A relativistic kinetic energy with a linear-plus-cubic potential on the line

(a) A particle on the line has H = √(p² + M²) + V with M = 0 and V = |x|³ + 9|x| (ħ = c = 1). Enclose its lowest energy E₀ among odd states.
(b) As in (a), with M = 1.
(c) As in (a), with M = 2.

Bounds are rounded outwards (lower ones down, upper ones up), and Kato's constant is rounded down. Gaps and percentages come from the rounded numbers as printed.

(a) Writing ψ = xf(|x|) makes f a radial function in 3 dimensions, on which |p| acts as it does there. As e^(−t|p|) preserves positivity, Barta's |p| ≥ (|p|φ)/φ holds for φ > 0. On the Poisson kernel b(b² + x²)^(−2), and on its integral over b, |p| acts as −∂/∂b. Take x > 0, since all terms are even.

Kato's inequality has the constant 2/π > 5/8 here, so |p| ≥ (5/8)/x. With U = V + (5/8)/x,
  x(U − 14/3) = x⁴ + 9x² − 14x/3 + 5/8 = (392/45)(x − 15/56)² + x⁴ + 13x²/45 ≥ 0
so E₀ ≥ 14/3 > 4.66.

φ = (1/9 + x²)^(−1) gives |p| ≥ (2/3)/(1/9 + x²). With U = V + (2/3)/(1/9 + x²),
  (9x² + 1)(U − 6) = 9x⁵ + 82x³ − 54x² + 9x = 81x(x − 1/3)² + 9x⁵ + x³ ≥ 0
so E₀ ≥ 6.

φ = (529/2500 + x²)^(−2) gives |p| ≥ (69/50 − 50x²/23)/(529/2500 + x²). With U = V + (69/50 − 50x²/23)/(529/2500 + x²),
  (2500x² + 529)(U − 32/5) = 2500x⁵ + 23029x³ − 493000x²/23 + 4761x + 322/5 = x(x − 9/20)²(2500x² + 2250x + 98191/4) + (93181/460)(x − 11/20)² + 94979x/7360 + 574699/184000 ≥ 0
so E₀ ≥ 32/5 = 6.4.

Upper bound. The state f = e^(−a²x²/2) has ⟨H⟩ = 2a/√π + 4/(√π·a³) + 18/(√π·a). That is least near a = 3.10, and a = 3 gives E₀ ≤ 6/√π + 4/(27√π) + 6/√π = 328/(27√π) < 6.86.

So 6.40 ≤ E₀ ≤ 6.86, a gap of 6.8% of the height above M + min V (6.79). Numerically (uncertified) E₀ ≈ 6.787. On the same scale the lower bounds 4.66, 6.00 and 6.40 miss it by 31%, 12% and 5.7%, and the upper by 1.1%.

(b) By Cauchy–Schwarz, √(p² + M²) ≥ k|p| + M√(1 − k²) for 0 ≤ k ≤ 1.

Kato's inequality has the constant 2/π > 5/8 here, so |p| ≥ (5/8)/x. With k = 12/13 and U = V + (12/13)((5/8)/x),
  x(U − 9/2) = x⁴ + 9x² − 9x/2 + 15/26 = (351/40)(x − 10/39)² + x⁴ + 9x²/40 ≥ 0
so E₀ ≥ 9/2 + 5/13 = 127/26 > 4.88.

φ = (9/100 + x²)^(−1) gives |p| ≥ (3/5)/(9/100 + x²). With k = 24/25 and U = V + (24/25)((3/5)/(9/100 + x²)),
  (100x² + 9)(U − 35/6) = 100x⁵ + 909x³ − 1750x²/3 + 81x + 51/10 = (x − 1/3)²(100x³ + 200x²/3 + 2827x/3 + 1012/27) + 104x/81 + 2273/2430 ≥ 0
so E₀ ≥ 35/6 + 7/25 = 917/150 > 6.11.

φ = (81/400 + x²)^(−2) gives |p| ≥ (27/20 − 20x²/9)/(81/400 + x²). With k = 24/25 and U = V + (24/25)((27/20 − 20x²/9)/(81/400 + x²)),
  (400x² + 81)(U − 563/90) = 400x⁵ + 3681x³ − 30200x²/9 + 729x + 117/10 = (x − 9/20)²(400x³ + 360x² + 3924x + 3839/90) + (2722/45)(x − 9/40)² ≥ 0
so E₀ ≥ 563/90 + 7/25 = 2941/450 > 6.53.

Upper bound. The state f = e^(−a²x²/2) has ⟨H⟩ ≤ √(3a²/2 + 1) + 4/(√π·a³) + 18/(√π·a), by concavity of the root. That is least near a = 3.03, and a = 3 gives E₀ ≤ √58/2 + 4/(27√π) + 6/√π < 7.28.

So 6.53 ≤ E₀ ≤ 7.28, a gap of 13% of the height above M + min V (5.96). Numerically (uncertified) E₀ ≈ 6.961. On the same scale the lower bounds 4.88, 6.11 and 6.53 miss it by 35%, 14% and 7.2%, and the upper by 5.4%.

(c) Kato's inequality has the constant 2/π > 5/8 here, so |p| ≥ (5/8)/x. With k = 4/5 and U = V + (4/5)((5/8)/x),
  x(U − 21/5) = x⁴ + 9x² − 21x/5 + 1/2 = (441/50)(x − 5/21)² + x⁴ + 9x²/50 ≥ 0
so E₀ ≥ 21/5 + 6/5 = 27/5 = 5.4.

φ = (1/16 + x²)^(−1) gives |p| ≥ (1/2)/(1/16 + x²). With k = 4/5 and U = V + (4/5)((1/2)/(1/16 + x²)),
  (16x² + 1)(U − 85/16) = 16x⁵ + 145x³ − 85x² + 9x + 87/80 = (x − 1/3)²(16x³ + 32x²/3 + 451x/3 + 373/69) + (5360/621)(x − 19/80)² ≥ 0
so E₀ ≥ 85/16 + 6/5 = 521/80 > 6.51.

Upper bound. The state f = e^(−a²x²/2) has ⟨H⟩ ≤ √(3a²/2 + 4) + 4/(√π·a³) + 18/(√π·a), by concavity of the root. That is least near a = 3.16, and a = 3 gives E₀ ≤ √70/2 + 4/(27√π) + 6/√π < 7.66.

So 6.51 ≤ E₀ ≤ 7.66, a gap of 21% of the height above M + min V (5.39). Numerically (uncertified) E₀ ≈ 7.394. On the same scale the lower bounds 5.40 and 6.51 miss it by 37% and 16%, and the upper by 4.9%.